A spin glass with unequal bonds on the honeycomb lattice, repeating every 24 sites

The infinite honeycomb lattice consists of the integer points (x, y) with x − y not divisible by 3, with metric R² = x² + xy + y². Spins σ = ±1 have H = −Σ J σσ′, with bonds on the pairs at R² = 1. The couplings have periods (4,4) and (−3,6). A cell's sites are a (1,0), b (0,1), c (2,1), d (0,2), e (1,2), f (3,2), g (−1,3), h (1,3), i (2,3), j (4,3), k (−1,4), l (0,4), m (2,4), n (3,4), o (−2,5), p (0,5), q (1,5), r (3,5), s (−1,6), t (1,6), u (2,6), v (0,7), w (2,7), x (1,8). Two letters name a bond, which may cross into the next cell. Unless listed, J = 1.

Sample 1: J = −1 on bd, cs, dg, gw, ko, tu; J = −2 on ab, mq; J = 2 on ao, br, eh, fi, im, kl, ps, qt, tv; J = −3 on fv, gk, hl, jx, nr; J = 3 on as, fx.
Sample 2: J = −1 on ab, cv, hl, nr; J = −2 on fx, lp; J = 2 on bd, br, ce, fv, jn, mq; J = −3 on gw; J = 3 on de, dg, qt, wx.
Sample 3: J = −1 on cs, eh, jn, kl, nr, tu, uw; J = −2 on hi; J = 2 on as, bd, br, cv, de, fv; J = −3 on fi, mq; J = 3 on ab, ao, ce, im, lp.
Sample 4: J = −1 on de, jx, ru, tv; J = −2 on cs, qt; J = 2 on ab, ce, hl, jo; J = −3 on fi, gk, im, mn; J = 3 on fv, ko, tu, uw.

Bound each sample's ground-state energy per cell, E₀, over all configurations of the infinite lattice.

Per cell, E = −S + 2W, where S is the sum of the strengths |J|, and W is that sum over the broken (positive) terms. A loop with a negative product of J is frustrated: it must break a bond. If such loops are weighted so that those through each term add to at most its strength, their total weight is at most W. Those tried here repeat no letter, and loops must close in the infinite lattice.

Sample 1 has S = 61. Its shortest candidates have 6 terms (abdecs, aoklps, bdgwur, cehifv, cspqtv, dehlkg, fimnjx, mnrutq), and the best weights give W ≥ 9/2. Breaking cv, ko, mn in every cell and bd, de, dg in 1/2 of the cells would pay for these, but gives aojxwgklps no break. Allowing up to 10 terms (28 candidates) gives 5.
The certificate puts weight 1/2 on aoklps, abdecs, bdgwur, cspqtv, cehifv, dehlkg, fimnjx, mnrutq, aoklhimqps, aojxwgklps. So E₀ ≥ −61 + 2·5 = −51.
Setting σ = +1 only on b, f, i, k, l, m, r, u, w, x breaks cs, dg, hi, lp, mn, so W = 5 and E₀ = −51. The shortest loops proved 90% of W. A ground state can break terms with spare strength only at zero density, and here these are ab, ao, as, br, eh, fi, fv, fx, gk, hl, im, jn, jo, jx, mq, nr, qt, tu, tv, uw, wx.

Sample 2 has S = 54. Its shortest candidates have 6 terms (abdecs, aoklps, bdgwur, cehifv, cspqtv, dehlkg, fimnjx, fvtuwx, gkojxw, mnrutq), and the best weights give W ≥ 5.
The certificate puts weight 1/2 on aoklps, abdecs, bdgwur, cspqtv, cehifv, dehlkg, fvtuwx, fimnjx, gkojxw, mnrutq. So E₀ ≥ −54 + 2·5 = −44.
Setting σ = +1 only on a, j, k, l, n, o, w, x breaks as, cv, gk, mn, uw, so W = 5 and E₀ = −44. Strength is spare on ab, ao, bd, br, ce, de, dg, fv, fx, gw, hi, hl, im, jn, jo, lp, mq, nr, pq, qt, wx.

Sample 3 has S = 57. Its shortest candidates have 6 terms (abdecs, aoklps, bdgwur, cehifv, cspqtv, mnrutq), and the best weights give W ≥ 4.
The certificate puts weight 1 on aoklps, abdecs, cehifv, mnrutq. So E₀ ≥ −57 + 2·4 = −49.
Setting σ = +1 only on i, m, n, u breaks cs, eh, kl, ru, so W = 4 and E₀ = −49.

Sample 4 has S = 58. Its shortest candidates have 6 terms (bdgwur, cehifv, cspqtv, fvtuwx, himqpl, mnrutq), and the best weights give W ≥ 3.
The certificate puts weight 1 on bdgwur, fvtuwx, himqpl. So E₀ ≥ −58 + 2·3 = −52.
Setting σ = +1 only on c, e, f, h, k, l, m, o, p, q, s, and reversing all spins with each step of (−3,6), breaks hi, ru, tv, so W = 3 and E₀ = −52. Strength is spare on ab, ao, as, ce, cs, cv, de, eh, fi, fv, gk, hl, im, jn, jo, jx, kl, ko, mn, nr, ps, qt, tu, uw.

All this took 0.2 s.